Bounds without integrals for a soft Coulomb potential on the line

(a) A particle on the line has H = −d²/dx² + V with V = −2/√(1 + x²) (ħ²/2m = 1). E₀ is its lowest energy. Enclose E₀ between the extremes of local energies.
(b) As in (a), with V = −4/√(1 + x²).
(c) As in (a), with V = −6/√(1 + x²).

Bounds are rounded outwards (lower ones down, upper ones up). Gaps and percentages come from the rounded numbers as printed.

(a) The ground state has no node, so work among even states. Put y = 1/√(1 + x²) ∈ (0, 1], so that y′ = −xy³, x² = 1/y² − 1 and V = −2y.

The positive function φ = exp(−∫W dx) has the local energy U = Hφ/φ = V + W′ − W². Barta's inequality gives E₀ ≥ inf U. If φ has finite energy, its energy is an average of U, so E₀ ≤ sup U too.

With W = x(ay + by²), U = −a² − (2ab + 2)y + (a² − b² − b)y² + (2ab + a)y³ + (b² + 2b)y⁴, and inf U is largest near a = 0.985 and b = −0.333. For W = x(y − 7y²/20),
  W′ = 7y²/20 + y³ − 7y⁴/10 and W² = 1 − 7y/10 − 351y²/400 + 7y³/10 − 49y⁴/400
  U = −1 − 13y/10 + 491y²/400 + 3y³/10 − 231y⁴/400
  U + 27/20 = (1 − y)[(y − 2/3)²(941/4000 + 231y/400) + (3249/4000)(y − 94/171)²] ≥ 0
so E₀ ≥ −27/20 = −1.35.

The same form can make sup U small instead. For W = x(7y/6 − y²/2),
  W′ = y²/2 + 7y³/6 − y⁴ and W² = 49/36 − 7y/6 − 10y²/9 + 7y³/6 − y⁴/4
  U = −49/36 − 5y/6 + 29y²/18 − 3y⁴/4
  −2975/2304 − U = 161/2304 + 5y/6 − 29y²/18 + 3y⁴/4 = (y − 7/8)²(1363/16128 + 21y/16 + 3y²/4) + (109/4032)(y − 7/16)² ≥ 0
so E₀ ≤ −2975/2304 < −1.291. Here W → 7/6 as x → ∞, so φ decays.

So −1.350 ≤ E₀ ≤ −1.291, a gap of 8.9% of the zero-point energy (0.660). Numerically (uncertified) E₀ ≈ −1.3396. On the same scale the lower bound misses it by 1.6%, and the upper by 7.4%.

(b) Put y = 1/√(1 + x²) ∈ (0, 1], so that y′ = −xy³, x² = 1/y² − 1 and V = −4y.

With W = x(ay + by²), U = −a² − (2ab + 4)y + (a² − b² − b)y² + (2ab + a)y³ + (b² + 2b)y⁴, and inf U is largest near a = 1.48 and b = −0.459. For W = x(3y/2 − 19y²/40),
  W′ = 19y²/40 + 3y³/2 − 19y⁴/20 and W² = 9/4 − 57y/40 − 3239y²/1600 + 57y³/40 − 361y⁴/1600
  U = −9/4 − 103y/40 + 3999y²/1600 + 3y³/40 − 1159y⁴/1600
  U + 4019/1350 = (y − 2/3)²[(1 − y)(7753/4800 + 1159y/1600) + 11/600] + (11/10800)(1 − y) ≥ 0
so E₀ ≥ −4019/1350 > −2.978.

The same form can make sup U small instead. For W = x(43y/25 − 18y²/25),
  W′ = 18y²/25 + 43y³/25 − 36y⁴/25 and W² = 1849/625 − 1548y/625 − 61y²/25 + 1548y³/625 − 324y⁴/625
  U = −1849/625 − 952y/625 + 79y²/25 − 473y³/625 − 576y⁴/625
  −291/100 − U = (y − 5/6)²(8/375 + 1433y/625 + 576y²/625) + (2267/67500 − 251y/7500) ≥ 0
so E₀ ≤ −291/100 = −2.91. Here W → 43/25 as x → ∞, so φ decays.

So −2.978 ≤ E₀ ≤ −2.910, a gap of 6.6% of the zero-point energy (1.03). Numerically (uncertified) E₀ ≈ −2.9669. On the same scale the lower bound misses it by 1.1%, and the upper by 5.5%.

(c) Put y = 1/√(1 + x²) ∈ (0, 1], so that y′ = −xy³, x² = 1/y² − 1 and V = −6y.

With W = x(ay + by²), U = −a² − (2ab + 6)y + (a² − b² − b)y² + (2ab + a)y³ + (b² + 2b)y⁴, and inf U is largest near a = 1.87 and b = −0.551. For W = x(47y/25 − 14y²/25),
  W′ = 14y²/25 + 47y³/25 − 28y⁴/25 and W² = 2209/625 − 1316y/625 − 2013y²/625 + 1316y³/625 − 196y⁴/625
  U = −2209/625 − 2434y/625 + 2363y²/625 − 141y³/625 − 504y⁴/625
  U + 117/25 = (1 − y)[(y − 3/4)²(151/625 + 504y/625) + 2(y − 71/100)² + 3/2000] ≥ 0
so E₀ ≥ −117/25 = −4.68.

The same form can make sup U small instead. For W = x(43y/20 − 4y²/5),
  W′ = 4y²/5 + 43y³/20 − 8y⁴/5 and W² = 1849/400 − 86y/25 − 1593y²/400 + 86y³/25 − 16y⁴/25
  U = −1849/400 − 64y/25 + 1913y²/400 − 129y³/100 − 24y⁴/25
  −231/50 − U = (y − 11/12)²(1/400 + 61y/20 + 24y²/25) + 23/57600 + y/576 ≥ 0
so E₀ ≤ −231/50 = −4.62. Here W → 43/20 as x → ∞, so φ decays.

So −4.680 ≤ E₀ ≤ −4.620, a gap of 4.5% of the zero-point energy (1.33). Numerically (uncertified) E₀ ≈ −4.6714. On the same scale the lower bound misses it by 0.65%, and the upper by 3.9%.